A stack of five layers of electrons

Fermions with the Coulomb interaction fill parallel planes, each with density 1/(πr_s²) and a neutralizing background in that plane, with no tunnelling. In Hartree units, we bound the ground-state energy per particle, ε, for d = 8, 20 and 40.

Layer | Height z | Charge | r_s | Flavours | Principal masses
1 | 0 | −1 | 15 | 1 | 0.5
2 | d | −1 | 20 | 2 | 1, 2
3 | 2d | −1 | 20 | 6 | 1
4 | 3d | −1 | 30 | 6 | 0.5, 2
5 | 4d | −1 | 30 | 1 | 1, 5

Bounds on ε are rounded outwards (lower ones down, upper ones up). Gaps and the trial's gain come from the printed numbers.

A layer with ν flavours has kinetic energy at least t = 1/(ν m r_s²), and its Fermi sea has the exchange energy −8/(3π√ν r_s), with m the masses' geometric mean and exchange reduced by the ellipse. From above, each layer is independently a sea, a polarized sea or a crystal (a polarized determinant of Gaussians on a triangular lattice). Let x be its share of the particles.

Layer | Share x | t | Exchange | Best state | Kinetic | Potential
1 | 16/42 | 0.00889 | −0.0566 | crystal | 0.01276 | −0.06289
2 | 9/42 | 0.000884 | −0.0298 | crystal | 0.00444 | −0.05065
3 | 9/42 | 0.000417 | −0.0173 | crystal | 0.00592 | −0.05065
4 | 4/42 | 0.000185 | −0.0112 | crystal | 0.00329 | −0.03377
5 | 4/42 | 0.000497 | −0.0272 | crystal | 0.00219 | −0.03470
So Σxt = 0.00373 and ε ≤ −0.0445.

From below (Onsager, Lieb–Narnhofer), smear each charge of layer i, and its background, over a ball of radius Rᵢ, and let zᵢⱼ be the layers' distances. By Newton's theorem that can only lower repulsion. The smeared energy is positive, once the self-energies 3x/(5R) are added. A sheet's potential is −2πn|z|, so unsmearing the backgrounds costs xᵢ⟨|zᵢⱼ + h − h′| − zᵢⱼ⟩/r_s,j² for each ordered pair of layers, h and h′ being heights in their balls. Within a layer that's 18xR/(35r_s²). For hollow shells 3/5 and 18/35 become 1/2 and 2/3.

d = 8 | 1 | 2 | 3 | 4 | 5
R | 13.4 | 12.8 | 14 | 16.2 | 19.5
R/r_s | 0.89 | 0.64 | 0.70 | 0.54 | 0.65
self-energy | 0.01706 | 0.01004 | 0.00918 | 0.00353 | 0.00293
own background | 0.01167 | 0.00353 | 0.00386 | 0.00088 | 0.00106
The overlap 1–2 (13.4 + 12.8 > 8) costs 0.00282, 2–3 (12.8 + 14 > 8) costs 0.00170, 3–4 (14 + 16.2 > 8) costs 0.00105, 4–5 (16.2 + 19.5 > 8) costs 0.00070 and 1–3 (13.4 + 14 > 16) costs 0.00029. The remaining overlaps 1–4, 1–5, 2–4, 2–5 and 3–5 together cost 0.00039. So ε ≥ 0.00373 − 0.04274 − 0.02100 − 0.00695, which certifies −0.0670.

d = 20 | 1 | 2 | 3 | 4 | 5
R | 15.6 | 17.8 | 18.7 | 22.2 | 26.7
R/r_s | 1.0 | 0.89 | 0.94 | 0.74 | 0.89
self-energy | 0.01465 | 0.00722 | 0.00688 | 0.00257 | 0.00214
own background | 0.01358 | 0.00490 | 0.00515 | 0.00121 | 0.00145
The overlap 2–3 (17.8 + 18.7 > 20) costs 0.00032, 1–2 (15.6 + 17.8 > 20) costs 0.00030, 4–5 (22.2 + 26.7 > 20) costs 0.00029 and 3–4 (18.7 + 22.2 > 20) costs 0.00028. The remaining overlap 3–5 costs less than 0.00001. So ε ≥ 0.00373 − 0.03346 − 0.02629 − 0.00120, which certifies −0.0573.

d = 40 | 1 | 2 | 3 | 4 | 5
R | 16.2 | 21.6 | 21.5 | 30.3 | 31
R/r_s | 1.1 | 1.1 | 1.1 | 1.0 | 1.0
self-energy | 0.01411 | 0.00595 | 0.00598 | 0.00189 | 0.00184
own background | 0.01411 | 0.00595 | 0.00592 | 0.00165 | 0.00169
The overlap 4–5 (30.3 + 31 > 40) costs 0.00003. The remaining overlaps 2–3 and 3–4 together cost less than 0.00001. So ε ≥ 0.00373 − 0.02977 − 0.02932 − 0.00004, which certifies −0.0554.

ε ≥ | d = 8 | d = 20 | d = 40
equal shells | −0.0709 (R = 11.1) | −0.0606 (R = 14.2) | −0.0593 (R = 15.9)
unequal shells | −0.0702 | −0.0597 | −0.0578
unequal balls | −0.0670 | −0.0573 | −0.0554
best gap/0.0482, the trial's gain over Σxt | 47% | 27% | 23%